Four-photon Rabi model: can a converged truncation be trusted?

A doublet (σz = ±1, σ₊ = σ₋† = |↑⟩⟨↓|) couples to an untruncated oscillator a. In units of a's quantum,
H = a†a + 0.5σz + 0.005(a⁴ + a†⁴)(σ₊ + σ₋).
Among the states that H connects to |0,↓⟩ (no quanta), the lowest level seems to settle when a few are kept. Is that plateau the sector's ground energy?

Bounds are rounded outwards (lower ones down, upper ones up).

a⁴σ₊ annihilates |0,↓⟩, and a†⁴σ₊ and a†⁴σ₋ alternately generate |0,↓⟩, |4,↑⟩, |8,↓⟩, |12,↑⟩, |16,↓⟩, …. In this chain d(n) = ⟨n|H|n⟩ and β(n) = ⟨n−1|H|n⟩², counting sites from 0.
|8j,↓⟩: d(2j) = 8j − 0.5, β(2j) = 0.000025(8j)(8j−1)(8j−2)(8j−3).
|8j+4,↑⟩: d(2j+1) = (8j+4) + 0.5 = 8j + 4.5, β(2j+1) = 0.000025(8j+4)(8j+3)(8j+2)(8j+1).
Thus d = −0.5, 4.5, 7.5, 12.5, 15.5, 20.5, 23.5, 28.5, … and β = 0, 0.0006, 0.042, 0.297, 1.092, 2.907, 6.3756, 12.285, ….

Cut after sites 1, 2, 3, 4, 6 and 8, the chain gives the upper bounds −0.50011999, −0.50012012, −0.50012012, −0.50012012, −0.50012012 and −0.50012012.

Further along, a flat wave of alternating sign has about this energy:
n | (d(n) + d(n+1))/2 | β(n+1) | β(n+2) | mean d minus both √β
2 | 10 | 0.297 | 1.092 | 8.41
4 | 18 | 2.907 | 6.3756 | 13.8
10 | 42 | 81.4506 | 116.748 | 22.2
20 | 82 | 1157.7006 | 1399.134 | 10.6
40 | 162 | 17430.6006 | 19211.346 | −109
100 | 402 | 656140.5006 | 682614.702 | −1234
200 | 802 | 10368561.0006 | 10576837.362 | −5670

Far out, d grows as 8j and √β as 0.32j². Put the amplitudes 1, −1, … on the 2 sites from n = 2j, which have one link between them. The energy is (Σd − 2Σ√β)/2:
j | Σd | Σ√β ≥ | energy ≤
5 | 84 | 9.02 | 33.0
25 | 404 | 205.02 | −3.0
50 | 804 | 810.02 | −408.0
100 | 1604 | 3220.02 | −2418.0
500 | 8004 | 80100.02 | −76098.0
Its leading term is (0 − 2·0.32/2)j² ≈ −0.320j², which tends to −∞. So H has no lower bound in this sector, and −0.50012012 is not a ground-state energy.

Longer cuts give −0.50012012 after site 18, −2.57 after site 30 and −262 after site 60.